Proving Temple's hypothesis for ¹Σ⁺, ³Σ⁺ and ³Π in two electrons on charges 5/2 and 1 at R = 0.6 bohr

Two electrons move in the continuum around fixed point charges: X(1) and X(2) are a distance R apart, where R = 0.6. In atomic units Ĥ = h₁ + h₂ + 1/r₁₂, with h = −∇²/2 − (5/2)/r_X(1) − 1/r_X(2). Energies omit the Coulomb energy among the centres, (5/2)/0.6 ≈ 4.167. The point group is C∞v, of whose rotations about the z axis only multiples of 45° are used to sort the states. In each of the sectors ¹Σ⁺ (totally symmetric), ³Σ⁺ and ³Π (transforming like x), the levels are E₀ ≤ E₁ ≤ …, with each multiplet counted once. How much repulsion must a bound on E₁ keep for Temple's inequality to bound E₀?

Bounds are rounded outwards (lower ones and ρ down, upper ones up). Gaps and widths come from the printed numbers, and the gaps are rounded up.

For a normalized ψ of K symmetrized correlated Gaussians, λ = ⟨Ĥ⟩ is an upper bound and r = (Ĥ − λ)ψ is the residual. If λ < ρ ≤ E₁, then (Ĥ − E₀)(Ĥ − ρ) ≥ 0, which gives Temple's E₀ ≥ λ − ‖r‖²/(ρ − λ). Even with half its kinetic energy, h is certified to stay above −8.1. So with T the electrons' kinetic energy and any s > 0, Ĥ + c ≥ (T + s)/2 for c = 16.2 + s/2. Dividing the product by Ĥ + c discounts the residual's short wavelengths, and gives the weighted bound E₀ ≥ λ − μ(ρ + c)/(ρ − λ) for a certified μ ≥ 2⟨r|(T + s)⁻¹|r⟩. Both norms are rounded up far enough to cover the rounding of λ.

The states of h below −0.32 are counted by the eigenvalues above 1 of its Birman–Schwinger kernel. Expanding that in 1300 Sturmians, with a bound on the rest, shows that eigenvalue number 31 is at most 0.894, so there are only 30: 10×σ + 6×π + 3×δ + φ. Gaussian orbitals |i⟩ approximate those, and 5×σ + 3×π + δ more, marked °, allow for correlation. Bounds on their residuals prove h ≥ Σ eᵢ|i⟩⟨i| − 0.32(1 − P), where P projects on all 43. These are the main ones used below, with their radius about the centre of charge, their mean inverse distance from each kind of centre (which shows where they sit) and their e:

orbital | √⟨r²⟩ | ⟨1/r_X(1)⟩ | ⟨1/r_X(2)⟩ | e
1σ | 0.628 | 2.62 | 1.74 | −4.715
2σ | 1.43 | 0.99 | 1.13 | −1.689
1π | 1.65 | 0.81 | 0.77 | −1.461
3σ | 2.11 | 0.75 | 0.62 | −1.334
4σ | 3.6 | 0.42 | 0.45 | −0.723
2π | 3.2 | 0.39 | 0.39 | −0.685
3π | 4.0 | 0.37 | 0.36 | −0.660
6σ | 4.5 | 0.35 | 0.31 | −0.620
4π | 6.4 | 0.22 | 0.22 | −0.385
5π | 5.4 | 0.22 | 0.22 | −0.384
6π | 7.2 | 0.21 | 0.21 | −0.375
10σ | 7.8 | 0.20 | 0.18 | −0.357
11σ° | 4.0 | 0.57 | 0.69 | −0.113
12σ° | 3.9 | 0.67 | 0.57 | −0.037
14σ° | 1.1 | 1.95 | 2.29 | 2.564
15σ° | 0.95 | 4.53 | 1.60 | 3.696

Without repulsion a configuration has its bare energy, the sum of its e. A state with an electron outside P is only known to lie above −4.715 − 0.32 = −5.035, a ceiling on every bound from these orbitals. Bazley's projection restores part of the repulsion: by Cauchy–Schwarz, 1/r₁₂ is at least the operator that is (Q r₁₂ Q)⁻¹ on a set Q of configurations and 0 elsewhere, so that replacement lowers every level. A bound is set either by an eigenvalue of the matrix inside Q or by something left outside. Q starts from the lowest two configurations. Each later step adds the lowest one outside if that holds the bound down, and otherwise the one that gains most at that step. The first few give a certificate: with their bare energies D on a diagonal and a rounded matrix M ≥ Q r₁₂ Q, completing squares in D + M⁻¹ − x leaves as many negative ones as there are eigenvalues below x. That is done with the exact M⁻¹ and shown rounded, without terms under 0.0005, and rounding M and x can leave it a little below the table's row for the same configurations. The conclusions use each table's last row, and not these short certificates. Each table also shows how far below λ the two bounds on E₀ fall with that ρ, rounded up.

¹Σ⁺ has 15·16/2 (σ⊗σ) + 9·10/2 (π⊗π) + 4·5/2 (δ⊗δ) + 1·2/2 (φ⊗φ) = 176 configurations. With K = 256 (50 s), λ = −7.86525220, ‖r‖² = 0.154, s = 5, c = 18.7 and μ = 5.53×10⁻⁷.

added to Q | its bare energy | ρ set by | ρ | ρ − λ | Temple gap | weighted gap
nothing |  | 1σ 2σ | −6.404 | 1.46125220 | 0.106 | 0.00000466
(1σ)² | −4.715 − 4.715 = −9.430 | 1σ 2σ | −6.404 | 1.46125220 | 0.106 | 0.00000466
1σ 2σ | −4.715 − 1.689 = −6.404 | 1σ 3σ | −6.049 | 1.81625220 | 0.0848 | 0.00000386
1σ 3σ | −4.715 − 1.334 = −6.049 | Q's matrix | −5.657 | 2.20825220 | 0.0698 | 0.00000327
1σ 4σ | −4.715 − 0.723 = −5.438 | Q's matrix | −5.642 | 2.22325220 | 0.0693 | 0.00000325
1σ 11σ° | −4.715 − 0.113 = −4.828 | Q's matrix | −5.631 | 2.23425220 | 0.0690 | 0.00000324
1σ 14σ° | −4.715 + 2.564 = −2.151 | Q's matrix | −5.619 | 2.24625220 | 0.0686 | 0.00000323
all 176 |  | Q's matrix | −5.567 | 2.29825220 | 0.0671 | 0.00000317

Dropping the repulsion already gives ρ > λ. For the first three, with x = −5.658:

rows of M | rows of M⁻¹, to four decimals | diagonal of D + M⁻¹ − x
0.796  −0.074  −0.218 | 1.3001  0.0635  0.1385 | −2.4719
−0.074  1.345  0.078 | 0.0635  0.7483  −0.0221 | 0.0023
−0.218  0.078  2.011 | 0.1385  −0.0221  0.5131 | 0.1221

The quadratic form is about −2.472(v₁ − 0.026v₂ − 0.056v₃)² + 0.130(v₃ − 0.143v₂)² + 0.0012v₂². Outside Q nothing is below 1σ 4σ at −5.438, so E₁ ≥ −5.658, against the table's −5.657.

³Σ⁺ has 15·14/2 (σ⊗σ) + 9·8/2 (π⊗π) + 4·3/2 (δ⊗δ) = 147 configurations. With K = 256 (44 s), λ = −5.677689, ‖r‖² = 0.178, s = 5, c = 18.7 and μ = 5.17×10⁻⁶.

added to Q | its bare energy | ρ set by | ρ | ρ − λ | Temple gap | weighted gap
nothing |  | 1σ 3σ | −6.049 | −0.371311 | no bound | no bound
1σ 2σ | −4.715 − 1.689 = −6.404 | Q's matrix | −5.749 | −0.071311 | no bound | no bound
1σ 3σ | −4.715 − 1.334 = −6.049 | Q's matrix | −5.558 | 0.119689 | 1.49 | 0.000568
1σ 6σ | −4.715 − 0.620 = −5.335 | Q's matrix | −5.550 | 0.127689 | 1.40 | 0.000533
1σ 12σ° | −4.715 − 0.037 = −4.752 | Q's matrix | −5.543 | 0.134689 | 1.33 | 0.000506
1σ 10σ | −4.715 − 0.357 = −5.072 | Q's matrix | −5.538 | 0.139689 | 1.28 | 0.000488
1σ 15σ° | −4.715 + 3.696 = −1.019 | Q's matrix | −5.535 | 0.142689 | 1.25 | 0.000478
all 147 |  | Q's matrix | −5.519 | 0.158689 | 1.13 | 0.000430

In this order it takes two configurations to lift ρ above λ. For the first three, with x = −5.551:

rows of M | rows of M⁻¹, to four decimals | diagonal of D + M⁻¹ − x
1.526  −0.059  −0.009 | 0.6561  0.0200  0.0040 | −0.1969
−0.059  2.048  −0.564 | 0.0200  0.5074  0.0673 | 0.0094
−0.009  −0.564  4.252 | 0.0040  0.0673  0.2441 | 0.4601

The quadratic form is about 0.460(v₃ + 0.009v₁ + 0.146v₂)² − 0.197(v₁ − 0.099v₂)² + 0.0015v₂². Outside Q nothing is below 1σ 4σ at −5.438, so E₁ ≥ −5.551, against the table's −5.550.

³Π has 15·9 (σ⊗π) + 9·4 (π⊗δ) + 4·1 (δ⊗φ) = 175 configurations. With K = 256 (63 s), λ = −5.521211, ‖r‖² = 0.177, s = 5, c = 18.7 and μ = 4.93×10⁻⁶. This ψ also reaches ³Φ, which Bazley's bound puts above −5.035.

added to Q | its bare energy | ρ set by | ρ | ρ − λ | Temple gap | weighted gap
nothing |  | 1σ 2π | −5.400 | 0.121211 | 1.47 | 0.000541
1σ 1π | −4.715 − 1.461 = −6.176 | 1σ 2π | −5.400 | 0.121211 | 1.47 | 0.000541
1σ 2π | −4.715 − 0.685 = −5.400 | 1σ 3π | −5.375 | 0.146211 | 1.22 | 0.000450
1σ 3π | −4.715 − 0.660 = −5.375 | 1σ 4π | −5.100 | 0.421211 | 0.421 | 0.000160
1σ 4π | −4.715 − 0.385 = −5.100 | 1σ 5π | −5.099 | 0.422211 | 0.420 | 0.000159
1σ 5π | −4.715 − 0.384 = −5.099 | 1σ 6π | −5.090 | 0.431211 | 0.411 | 0.000156
1σ 6π | −4.715 − 0.375 = −5.090 | Q's matrix | −5.087 | 0.434211 | 0.408 | 0.000155
all 175 |  | Q's matrix | −5.072 | 0.449211 | 0.395 | 0.000150

Dropping the repulsion already gives ρ > λ. For the first three, with x = −5.087:

rows of M | rows of M⁻¹, to four decimals | diagonal of D + M⁻¹ − x
1.677  −0.053  −0.473 | 0.6186  0.0092  0.0780 | −0.4704
−0.053  3.040  0.061 | 0.0092  0.3292  −0.0042 | 0.0162
−0.473  0.061  3.745 | 0.0780  −0.0042  0.2769 | −0.0111

The quadratic form is about −0.470(v₁ − 0.020v₂ − 0.166v₃)² + 0.0164(v₂ − 0.163v₃)² + 0.0014v₃². Outside Q nothing is below 1σ 4π at −5.100, so E₁ ≥ −5.1.

Below, E₀ is enclosed by λ and the smallest gap. Separate Ritz calculations bound E₁ from above. The width of E₀'s enclosure is given relative to the ionization energy (the ion's ground energy, from a separate trial function, less this level's upper bound: −4.714 + 7.865 = 3.151 for ¹Σ⁺, −4.714 + 5.677 = 0.963 for ³Σ⁺, −4.714 + 5.521 = 0.807 for ³Π).

sector | leading configurations of E₀ → E₁ (uncertified) | E₀ | width | E₁ | E₁ − E₀
¹Σ⁺ | (1σ)² (97%) → 1σ 2σ (83%) | [−7.86525537, −7.86525220] | 0.00010% | [−5.567, −5.545] | [2.298, 2.321]
³Σ⁺ | 1σ 2σ (93%) → 1σ 3σ (92%) | [−5.678119, −5.677689] | 0.045% | [−5.519, −5.513] | [0.158, 0.166]
³Π | 1σ 1π (92%) → 1σ 3π (68%) | [−5.521361, −5.521211] | 0.019% | [−5.072, −5.065] | [0.449, 0.457]

The second Ritz value of ψ's Gaussians, −5.497 in ¹Σ⁺ and −5.060 in ³Π, is above E₁ and would be a false ρ. The lowest triplet is ³Σ⁺, as the same methods give ³Π ≥ −5.521361, ³Δ ≥ −5.064 and at least −5.035 in every other sector.